Γ₈⊗(e + t₂) Jahn–Teller model with anharmonicity: bounds on ⟨N⟩

An electronic quartet is coupled to five degenerate vibrations aᵢ through Hermitian 4×4 matrices with ΓᵢΓₖ + ΓₖΓᵢ = 2δᵢₖ. Their number of quanta, N = Σaᵢ†aᵢ, has no cut-off, and in units of one quantum
H = N + 0.05N(N − 1) + 0.6ΣᵢΓᵢ(aᵢ + aᵢ†).
Enclose ⟨N⟩ in the lowest of the states that H connects to a state with no quanta.

Bounds are rounded outwards (lower ones down, upper ones up), and pivots are rounded down. Widths come from the printed numbers.

With A = ΣΓᵢaᵢ, anticommutation gives AA† + A†A = 2N + 5. So repeated A† generates a chain from N = 0, along which A†A takes the values 0, 5, 2, 7, 4, …. In this chain d(n) = ⟨n|H|n⟩ and β(n) = ⟨n−1|H|n⟩², counting sites from 0.
d(2j) = 2j + 0.05(2j)(2j−1) = 0.2j² + 1.9j, β(2j) = 0.36(2j).
d(2j+1) = (2j+1) + 0.05(2j+1)(2j) = 0.2j² + 2.1j + 1, β(2j+1) = 0.36(2j+5).
Thus d = 0, 1, 2.1, 3.3, 4.6, 6, 7.5, 9.1, … and β = 0, 1.8, 0.72, 2.52, 1.44, 3.24, 2.16, 3.96, ….

The lowest state is a trial state for H + εN, whose lowest level therefore obeys E(ε) ≤ E(0) + ε⟨N⟩. So E(0) is needed from above, and E(±ε) from below. The state ψ = (100, −77, 26, −10, 2) has Σψ² = 16709 and Σdψ² = 5929 + 1419.6 + 330 + 18.4 = 7697, and the links subtract 2(7700√1.8 + 2002√0.72 + 260√2.52 + 20√1.44) ≥ 24932.2, so ⟨H⟩ ≤ (7697 − 24932.2)/16709 ≤ −1.0314. Its own value of N, (5929 + 1352 + 300 + 16)/16709 ≈ 0.455, is no bound.

For ε = 0.05, d(2j) = 0.2j² + 2j and d(2j+1) = 0.2j² + 2.2j + 1.05. For any weight q > 0, a link can lower the energy by at most qψ(n)² + (β/q)ψ(n−1)², by a completed square. So H ≥ diag R, with R(n) = d(n) − q(n) − β(n+1)/q(n+1) and q(0) = 0. The weights q(2j) = 1.2(2j) and q(2j+1) = 0.5(2j+5) give
R(2j) = 0.2j² + 2j − 1.2(2j) − 0.72 = 0.2j² − 0.4j − 0.72,
R(2j+1) = 0.2j² + 2.2j + 1.05 − 0.5(2j+5) − 0.3 = 0.2j² + 1.2j − 1.75.
Beyond site 4, R(n) ≥ R(6) = −0.12 ≥ x = −1.0096, so there the pivots of H − x, eliminated inwards by p(n) = d(n) − x − β(n+1)/p(n+1), are at least q(n). From q(5) = 4.5, rounding down:
p(4): 5.8096 − 3.24/4.5 → 5.0896
p(3): 4.4596 − 1.44/5.0896 → 4.1766
p(2): 3.2096 − 2.52/4.1766 → 2.6062
p(1): 2.0596 − 0.72/2.6062 → 1.7833
p(0): 1.0096 − 1.8/1.7833 → 0.0002
All are positive, so E(0.05) ≥ −1.0096.

For ε = −0.05, d(2j) = 0.2j² + 1.8j and d(2j+1) = 0.2j² + 2j + 0.95. The same q gives R(2j) = 0.2j² − 0.6j − 0.72 and R(2j+1) = 0.2j² + j − 1.85. Beyond site 4, R(n) ≥ R(6) = −0.72 ≥ x = −1.0551, and from q(5) = 4.5:
p(4): 5.4551 − 3.24/4.5 → 4.7351
p(3): 4.2051 − 1.44/4.7351 → 3.9009
p(2): 3.0551 − 2.52/3.9009 → 2.409
p(1): 2.0051 − 0.72/2.409 → 1.7062
p(0): 1.0551 − 1.8/1.7062 → 0.0001
So E(−0.05) ≥ −1.0551.

Hence ⟨N⟩ ≥ (−1.0096 + 1.0314)/0.05 = 0.436 and ⟨N⟩ ≤ (−1.0314 + 1.0551)/0.05 = 0.474. With more digits in the energies, and ⟨N⟩ ≈ 0.455 as the scale:
last site kept | ε | lower | upper | width/⟨N⟩
2 | ±0.1 | 0.18 | 3.09 | 6.4
2 | ±0.01 | −2.01 | 2.90 | 11
2 | ±0.001 | −24.1 | 25.0 | 108
4 | ±0.1 | 0.434 | 0.479 | 0.099
4 | ±0.01 | 0.430 | 0.481 | 0.11
4 | ±0.001 | 0.22 | 0.69 | 1.0
8 | ±0.1 | 0.436 | 0.476 | 0.088
8 | ±0.01 | 0.4532 | 0.4572 | 0.0088
8 | ±0.001 | 0.45495 | 0.45535 | 8.8e-4

The curvature −E″(0) ≈ 0.39 adds about 0.39|ε| to the width at small ε, while errors in the energies are divided by |ε|. From the row with last site 8 and ε = ±0.001, 0.45495 ≤ ⟨N⟩ ≤ 0.45535.